How strongly can an electron–hole liquid bind?

Electrons of charge −1 and principal masses 1, 1 and 2 neutralize holes of charge 1 and principal masses 0.5, 0.5 and 1.5, in three dimensions, with Coulomb forces, in Hartree units. Both are fermions, whose numbers of flavours (spins and valleys, electrons first) are (1, 1), (4, 1), (4, 2), (6, 8) or (8, 8). We bound e, the least energy per hole over all numbers of particles.

The ratios of lower to upper bounds come from the printed numbers, and are rounded up.

Freeze one species, and let the other, with ν flavours and density ρ, move among them. By the Lieb–Thirring inequality its kinetic energy is at least K∫ρ^(5/3), with K = 0.3(6π²/(1.456ν))^(2/3)/m, where the geometric mean mass m is 1.26 for electrons and 0.7212 for holes. Each step is rounded to the safe side.

Baxter's inequality bounds the whole Coulomb energy by −pΣ1/Dᵢ, Dᵢ being a moving particle's distance to the nearest frozen one, and p = 3. Add and subtract μ for each moving particle. Minimizing over ρ, the well (p/r − μ)₊ around each frozen particle costs at most w/√μ, with w = (π²/2)(0.6/K)^(3/2)p³. So e ≥ −μ − w/√μ.

Flavours | (1, 1) | (4, 1) | (4, 2) | (6, 8) | (8, 8)
electrons move: K | 2.815 | 1.117 | 1.117 | 0.8527 | 0.7039
w | 13.12 | 52.46 | 52.46 | 78.65 | 104.9
best μ | 3.50 | 8.83 | 8.83 | 11.6 | 14.0
e ≥ | −10.6 | −26.5 | −26.5 | −34.7 | −42.1
holes move: K | 4.919 | 4.919 | 3.099 | 1.229 | 1.229
w | 5.677 | 5.677 | 11.36 | 45.45 | 45.45
best μ | 2.00 | 2.00 | 3.18 | 8.02 | 8.02
e ≥ | −6.02 | −6.02 | −9.56 | −24.1 | −24.1

Thomas–Fermi theory keeps the screening. By Teller's theorem its molecules lie above their separate atoms. For an atom of charge z, any screened potential zχ(br)/r with χ(0) = 1 gives E ≥ −1.6π(0.6/K)^(3/2)z^(5/2)I/√b − z²bJ/2, with I = ∫χ^(5/2)dy/√y and J = ∫χ′²dy. The best b turns that into −cz^(7/3)/K.

χ(y) | I, a Beta function | J | c ≤
(1 − y)⁶, cut at 1 | B(1/2, 16) = 0.4466 | 36/11 | 2.291
(1 − y)⁷, cut at 1 | B(1/2, 37/2) = 0.4149 | 49/13 | 2.287
(1 + y)^(−7/2) | B(1/2, 33/4) = 0.6265 | 49/32 | 2.229
(1 + y)^(−6) | B(1/2, 29/2) = 0.4695 | 36/13 | 2.241

By the Lieb–Oxford inequality, exchange and correlation gain at most 1.64∫ρ^(4/3). A share x of the kinetic energy caps that at 1.64²/(4xK) for each moving particle. So e ≥ −a/(1 − x) − s/x, which at best is −(√a + √s)², with the atoms' a = 2.229/K and s = 0.6724/K. Finally, split H = (T₁ + θV) + (T₂ + (1 − θ)V) to use both kinetic energies. Bounds −A and −B go with the coupling's square, so e ≥ −θ²A − (1 − θ)²B, or −AB/(A + B) at best.

Flavours | (1, 1) | (4, 1) | (4, 2) | (6, 8) | (8, 8)
electrons move: a | 0.7919 | 1.996 | 1.996 | 2.615 | 3.167
s | 0.2389 | 0.6020 | 0.6020 | 0.7886 | 0.9553
e ≥ | −1.91 | −4.80 | −4.80 | −6.28 | −7.61
holes move: a | 0.4532 | 0.4532 | 0.7193 | 1.814 | 1.814
s | 0.1367 | 0.1367 | 0.2170 | 0.5472 | 0.5472
e ≥ | −1.09 | −1.09 | −1.73 | −4.36 | −4.36
electrons' θ, by Teller | 0.36 | 0.19 | 0.26 | 0.41 | 0.36
e ≥, both, by Baxter | −3.84 | −4.91 | −7.03 | −14.3 | −15.4
e ≥, both, by Teller | −0.694 | −0.889 | −1.28 | −2.58 | −2.78

From above, distant excitons with a spherical 1s orbital and the direction-averaged reduced mass 18/43 give e ≤ −0.2093. Fermi seas at hole density n give tn^(2/3) − un^(1/3), or −u²/(4t) at best.

Flavours | (1, 1) | (4, 1) | (4, 2) | (6, 8) | (8, 8)
t, kinetic | 9.938 | 7.757 | 5.418 | 2.676 | 2.485
u, exchange | 1.827 | 1.486 | 1.299 | 0.9600 | 0.9136
e ≤, seas | −0.0839 | −0.0711 | −0.0778 | −0.0860 | −0.0839
best lower/best upper | 3.32 | 4.25 | 6.12 | 12.4 | 13.3

So the matter is stable, and its binding is known to within a factor that runs from 3.32 to 13.3.